Barta bounds for the 4fφ level of CaH²⁰⁺ at R = 1

An electron in ℝ³ has H = −½Δ − 20/r_A − 1/r_B in atomic units, with A and B fixed 1 apart. With ξ = r_A+r_B and η = r_B−r_A, 4fφ is ρ³e^(3iφ)f(ξ)g(η), in cylindrical ρ and φ, where f has no node and g has no node. We enclose its energy E without any integral.

Bounds are rounded outwards (lower ones down, upper ones up). Gaps come from the printed bounds.

The atomic ψ = ρ³e^(3iφ)exp(−5r_A) has Hψ/ψ = −25/2 − 1/r_B, which has no floor. With both cusps, ρ³e^(3iφ)exp(−5r_A − (1/4)r_B) has Hψ/ψ = −401/32 − (5/4)cos θ, where AB subtends θ at the electron, so −441/32 ≤ E ≤ −361/32.

For E = −2p², 2r_Ar_B(H−E) acts on fg as the sum of
X = −(ξ²−1)∂² − 8ξ∂ + p²(ξ²−1) − 21ξ and Y = −(1−η²)∂² + 8η∂ + p²(1−η²) − 19η.
X's lowest eigenvalue α and Y's lowest β grow with p and cancel at 4fφ, so α + β ≥ 0 at some p proves E ≥ −2p². By Barta's inequality they lie within the ranges of Xf/f and Yg/g for positive trial functions.

From below, take p = 2.585, t = (ξ−1)/(ξ+1) in [0,1), and f = (ξ+1)^(0.07) e^(−2.585ξ)h(t). Then Xf/f has the term (5.17×4.07 − 21)ξ ≥ 0.0419, and the rest is −0.6419 − 0.2149t − [t(1−t)²h″ + (4 − 12.2t − 2.14t²)h′]/h. Put h = exp(∫v dt) with v = 0.01. That makes the rest
−0.6819 − 0.093t + 0.0216t² − 0.0001t³,
which runs from −0.6819 at t = 0 to −0.7534 at 1. Adding the ξ term's 0.0419, α ≥ −0.712.
Put g = exp(∫v dη) with v = 2.39 + 0.11η. Then Yg/g = 6.6822 − 19η − 6.6822η² − (1−η²)(5.8221 + 0.5258η + 0.0121η²) + 8η(2.39 + 0.11η)
= 0.8601 − 0.4058η + 0.0078η² + 0.5258η³ + 0.0121η⁴,
whose turning and end values are 0.7600 at η = −1, 1.0002 at −0.52, 0.7256 at 0.50 and 1.0000 at 1. So β ≥ 0.725, α + β ≥ 0.013, and E ≥ −2(2.585)² ≥ −13.365. Here and below, coefficients are shown rounded, but each step and value uses the exact ones.

From above, take p = 2.57, and f = (ξ+1)^(0.08) e^(−2.57ξ)h(t). Then Xf/f has the term (5.14×4.08 − 21)ξ ≤ −0.0288, and the rest is −0.7312 − 0.2464t − [t(1−t)²h″ + (4 − 12.12t − 2.16t²)h′]/h. Put h = exp(∫v dt) with v = 0.02. That makes the rest
−0.8112 − 0.0044t + 0.044t² − 0.0004t³,
whose turning and end values are −0.8112 at t = 0, −0.8113 at 0.05 and −0.7720 at 1. Adding the ξ term's −0.0288, α ≤ −0.800.
Put g = exp(∫v dη) with v = 2.42 + 0.04η. Then Yg/g = 6.6049 − 19η − 6.6049η² − (1−η²)(5.8964 + 0.1936η + 0.0016η²) + 8η(2.42 + 0.04η)
= 0.7085 + 0.1664η − 0.3901η² + 0.1936η³ + 0.0016η⁴,
whose turning and end values are −0.0400 at η = −1, 0.7288 at 0.27 and 0.6800 at 1. So β ≤ 0.729, α + β ≤ −0.071, and E ≤ −2(2.57)² ≤ −13.209.

At p = 2.585, α's floor −0.712 becomes −0.82 without the coefficient 0.01. At p = 2.585, β's floor 0.725 becomes −18.12 without the coefficient 2.39 and −0.12 without the coefficient 0.11. Without (ξ+1)^(0.07), Xf/f would fall like −0.32ξ and give no bound.

Tuning p and the polynomials in the two exponents, of the listed degrees in t and η, gives these bounds on E. It starts from a fit to the finite-difference results below. The slack is how far the floors lie under α and β at the true p.
degrees | lower | upper | gap/(−E) | slack under α, β | time
0, 0 | −36.0 | −4.9 | 234% | 0.2, 20 | 4 ms
0, 1 | −13.79 | −13.22 | 4.3% | 0.2, 0.7 | 30 ms
1, 2 | −13.311 | −13.281 | 0.23% | 0.0004, 0.04 | 70 ms
1, 3 | −13.2935 | −13.2855 | 0.060% | 0.0004, 0.007 | 70 ms
2, 4 | −13.28991 | −13.28955 | 0.0027% | 2×10⁻⁵, 0.0005 | 80 ms
3, 6 | −13.2896469 | −13.2896419 | 3.8×10⁻⁵% | <10⁻⁶, 6×10⁻⁶ | 0.1 s

Finite differences, uncertified, give E ≈ −13.2896 and α = −β ≈ −0.7411. At degree 2, the best Yg/g touches its floor at −1.00 (weight 0.06) and 0.51 (weight 0.94), the weights being the Lagrange multipliers of the search for the highest floor. As a distribution these have ⟨η⟩ = 0.42 and ⟨η²⟩ = 0.30, against the true 0.45 and 0.27.